A one-dimensional cluster A₃BC with contact forces

The real line holds three bosons A of mass 4, one particle B of mass 1 and one particle C of mass 4. H = Σpᵢ²/2mᵢ + Σgᵢⱼδ(xᵢ − xⱼ) over ten pairs (ħ = 1), where g(AA) = −1, g(AB) = −1, g(AC) = 0 and g(BC) = −1. Is A₃BC stable, and where is the bottom E of its spectrum?

Decimal bounds, including those on the margin of stability, are rounded outwards (lower ones down, upper ones up). Percentages come from the printed bounds.

A pair of reduced mass μ has the cusp exp(−κ|x|), with κ = −μg: κ(AA) = 1 × 2 = 2, κ(AB) = 1 × 4/5 = 4/5, κ(AC) = 0 × 2 = 0 and κ(BC) = 1 × 4/5 = 4/5. So A₂ is bound at −½ × 2 × 1 = −1, AB is bound at −½ × 4/5 × 1 = −2/5 and BC is bound at −½ × 4/5 × 1 = −2/5.

Hall–Post: the internal kinetic energy is the sum of the pairs' relative ones with weights (mᵢ + mⱼ)/17, and each weight divides that pair's energy. That gives E ≥ −3 × 1/(8/17) − 3 × (2/5)/(5/17) − (2/5)/(5/17) = −2363/200 = −11.8150.

Barta: E is at least the least Hψ/ψ of any positive ψ. The product ψ of the ten cusps cancels every δ, and decays in each gap at the rate a = Σκ of the pairs spanning it. With vᵢ = −∂ᵢ ln ψ/mᵢ, the ten orderings up to reflection have
ordering | a | v | Hψ/ψ = −Σ½mv² | probability
AAABC | 24/5, 28/5, 12/5, 4/5 | −6/5, −1/5, 4/5, 8/5, 1/5 | −28/5 | 1/3
AAACB | 24/5, 28/5, 12/5, 16/5 | −6/5, −1/5, 4/5, −1/5, 16/5 | −236/25 | 1/12
AABAC | 24/5, 28/5, 28/5, 4/5 | −6/5, −1/5, 0, 6/5, 1/5 | −148/25 | 1/7
AABCA | 24/5, 28/5, 28/5, 24/5 | −6/5, −1/5, 0, 1/5, 6/5 | −148/25 | 1/42
AACAB | 24/5, 28/5, 32/5, 16/5 | −6/5, −1/5, −1/5, 4/5, 16/5 | −236/25 | 1/32
AACBA | 24/5, 28/5, 32/5, 24/5 | −6/5, −1/5, −1/5, 8/5, 6/5 | −36/5 | 1/48
ABAAC | 24/5, 32/5, 28/5, 4/5 | −6/5, −8/5, 1/5, 6/5, 1/5 | −36/5 | 1/8
ABACA | 24/5, 32/5, 28/5, 24/5 | −6/5, −8/5, 1/5, 1/5, 6/5 | −36/5 | 1/48
ACAAB | 24/5, 28/5, 32/5, 16/5 | −6/5, −1/5, −1/5, 4/5, 16/5 | −236/25 | 1/32
BAAAC | 16/5, 32/5, 28/5, 4/5 | −16/5, −4/5, 1/5, 6/5, 1/5 | −236/25 | 3/16
The least value, in AAACB, AACAB, ACAAB and BAAAC, proves E ≥ −236/25 = −9.4400. The probabilities go as 1/Πa, and averaging gives E ≤ −36/5 = −7.2000.

The v need not be a gradient. Squaring ∂ᵢ + mᵢvᵢ proves E ≥ −max Σ½mv² whenever the separation speeds of two neighbours, before and after their exchange, add up to at least −2g: 2 for AA, 2 for AB, 0 for AC and 2 for BC. The optimum rounds to this, with v reversed and negated in mirror images.
ordering | v | Σ½mv²
AAABC | −1.41, −0.41, 0.59, 1.61, 0.84 | 7.71585
AAACB | −1.17, −0.17, 0.83, −0.13, 2.64 | 7.692
AABAC | −1.37, −0.37, 0.3, 1.28, 0.4 | 7.6694
AABCA | −1.36, −0.36, 0, 0.42, 1.3 | 7.6912
AACAB | −1.14, −0.14, −0.18, 0.78, 2.75 | 7.70125
AACBA | −1.21, −0.21, −0.26, 1.32, 1.35 | 7.6678
ABAAC | −1.41, −1.15, 0.18, 1.18, 0.34 | 7.71825
ABACA | −1.38, −1.38, 0.26, 0.31, 1.15 | 7.7334
ACAAB | −1.07, −0.24, −0.2, 0.8, 2.8 | 7.685
BAAAC | −2.62, −0.88, 0.12, 1.12, 0.29 | 7.6868
In BAAAC, for instance, BA has 1.74 + 0.26 = 2 with ABAAC, AA has 2 × 1 = 2 and AC has −0.83 + 0.83 = 0 with BAACA. Hence E ≥ −7.7334.

For an upper bound, let the rate in a gap depend freely on the two groups that it separates: a = 5.2 for A–A₂BC, 2.8 for B–A₃C, 1.7 for C–A₃B, 6.3 for A₂–ABC, 6.5 for AB–A₂C, 6.1 for AC–A₂B and 3.3 for BC–A₃.
ordering | probability, rounded to sum to 1 | v | Σ½mv² | contacts Σga
AAABC | 0.2089 | −1.3, −0.275, 0.75, 1.6, 0.425 | 6.298 | −5.2 − 6.3 − 3.3 − 1.7 = −16.5
AAACB | 0.1268 | −1.3, −0.275, 0.75, 0.125, 2.8 | 8.608 | −5.2 − 6.3 − 2.8 = −14.3
AABAC | 0.1130 | −1.3, −0.275, 0.2, 1.1, 0.425 | 6.333 | −5.2 − 6.3 − 6.1 = −17.6
AABCA | 0.0370 | −1.3, −0.275, 0.2, 0.225, 1.3 | 7.033 | −5.2 − 6.3 − 6.1 = −17.6
AACAB | 0.0644 | −1.3, −0.275, −0.05, 0.925, 2.8 | 9.168 | −5.2 − 2.8 = −8
AACBA | 0.0347 | −1.3, −0.275, −0.05, 1.3, 1.3 | 7.761 | −5.2 − 6.5 − 5.2 = −16.9
ABAAC | 0.1095 | −1.3, −1.3, 0.1, 1.1, 0.425 | 7.026 | −5.2 − 6.5 − 6.1 = −17.8
ABACA | 0.0358 | −1.3, −1.3, 0.1, 0.225, 1.3 | 7.726 | −5.2 − 6.5 = −11.7
ACAAB | 0.0665 | −1.3, −0.225, −0.1, 0.925, 2.8 | 9.133 | −6.5 − 2.8 = −9.3
BAAAC | 0.2034 | −2.8, −0.925, 0.1, 1.1, 0.425 | 8.433 | −2.8 − 6.5 − 6.1 = −15.4
The unrounded entries give E ≤ −7.5094, and sums of 3, 8 and 24 such functions, with identical particles told apart and then symmetrized, give −7.5330, −7.5547 and −7.5585 (2.2 s).

Against E ≤ −7.5585, relative gaps are 56% for Hall–Post, 25% for Barta and 1.8% for the unrounded v, whose bound is −7.6953 (30 ms). Uncertified, the optimum's multipliers (and the trial state) give probability 0.234 (0.210) to BAAAC, 0.143 (0.186) to AAABC and 0.181 (0.138) to AAACB, the trial state's three likeliest orderings, while ⟨δ⟩ is 2.90 (2.91) for AA, 1.76 (1.72) for AB, 0.99 (1.17) for AC and 1.40 (1.24) for BC.

The same bound on the fragments gives thresholds of at least −6.8133 for C + A₃B, −22/5 for BC + A₃, at least −4.0001 for B + A₃C, at least −3.0951 for A + A₂BC, at least −2.3385 for AC + A₂B, at least −2.0001 for A₂ + ABC and at least −1.4001 for AB + A₂C. So A₃BC is stable, by at least 0.7452, or about 9.9% of |E|.